Energy bounds for the spin-½ XXZ chain with copper-mean bonds

An infinite chain has spins Sₙ of length ½ (ħ = 1). A bond of type A adds 0.75 (SˣₙSˣₙ₊₁ + SʸₙSʸₙ₊₁) + 0.375 SᶻₙSᶻₙ₊₁ to H, and one of type B adds SˣₙSˣₙ₊₁ + SʸₙSʸₙ₊₁ + 0.5 SᶻₙSᶻₙ₊₁. The letters are those of the infinite word that A → ABB, B → A generates. Bound the ground-state energy per site, e.

Bounds are rounded outwards (lower ones down, upper ones up). Gaps come from the printed bounds.

The word begins ABBAAABBABBABBAAABBAAABB. The letter counts transform by [[1, 1], [2, 0]], with leading eigenvalue 2, so A and B have frequencies 1/2 and 1/2. Counting longer words in the substituted ones gives theirs likewise. Share each term equally among the windows of three spins that hold it. H is the sum of the windows' operators, so e is at least the mean of their lowest levels.

bonds | frequency | operator | lowest level
AA | 1/4 | 0.375 (Sˣ₁Sˣ₂ + Sʸ₁Sʸ₂) + 0.1875 Sᶻ₁Sᶻ₂ + 0.375 (Sˣ₂Sˣ₃ + Sʸ₂Sʸ₃) + 0.1875 Sᶻ₂Sᶻ₃ | −(3 + 3√33)/64 ≈ −0.3162
AB | 1/4 | 0.375 (Sˣ₁Sˣ₂ + Sʸ₁Sʸ₂) + 0.1875 Sᶻ₁Sᶻ₂ + 0.5 (Sˣ₂Sˣ₃ + Sʸ₂Sʸ₃) + 0.25 Sᶻ₂Sᶻ₃ | −0.3740
BA | 1/4 | 0.5 (Sˣ₁Sˣ₂ + Sʸ₁Sʸ₂) + 0.25 Sᶻ₁Sᶻ₂ + 0.375 (Sˣ₂Sˣ₃ + Sʸ₂Sʸ₃) + 0.1875 Sᶻ₂Sᶻ₃ | −0.3740
BB | 1/4 | 0.5 (Sˣ₁Sˣ₂ + Sʸ₁Sʸ₂) + 0.25 Sᶻ₁Sᶻ₂ + 0.5 (Sˣ₂Sˣ₃ + Sʸ₂Sʸ₃) + 0.25 Sᶻ₂Sᶻ₃ | −(1 + √33)/16 ≈ −0.4215

So e ≥ −0.3715.

From above, cut the chain into blocks in symmetrized ground states, so that cut bonds average to zero. For example, open blocks have ground energies −0.469 for A, −0.625 for B, −1.017 for AAA, −1.161 for AAB, −1.216 for ABB and −1.308 for BAB. Optimized cuts give e ≤ −0.273 for blocks of up to 2 spins, −0.299 for 4, −0.308 for 6, −0.315 for 8, −0.317 for 10, −0.318 for 12 and −0.320 for 14. With up to six, the main blocks are BBABB (37% of the spins), ABBAA (19%) and AABBA (14%). After 10 substitutions A and B become blocks of 1365 and 683 spins that tile the chain with the frequencies of A and B. On them, matrix-product states of bond dimension 16 have energies of at most −449.31 and −224.78, so the mean energy over the mean length gives e ≤ −0.3291.

In the optimized lower bounds below, each window may pass to the next any operator on their common spins, which can beat the shares printed above. A gap is the distance to −0.3291, as a fraction of |e| ≈ 0.3291.

spins | words | equal shares | gap | optimized | gap | time
3 | 4 | −0.3715 | 13% | −0.3715 | 13% | 0.09 s
4 | 6 | −0.397 | 21% | −0.369 | 12% | 0.2 s
5 | 7 | −0.358 | 8.8% | −0.346 | 5.1% | 0.5 s
6 | 8 | −0.369 | 12% | −0.346 | 5.1% | 0.8 s
7 | 10 | −0.351 | 6.7% | −0.3385 | 2.9% | 10 s

Hence −0.3385 ≤ e ≤ −0.3291. The lower bound comes from the optimized windows of seven spins in this table, by a separate certificate that is not printed.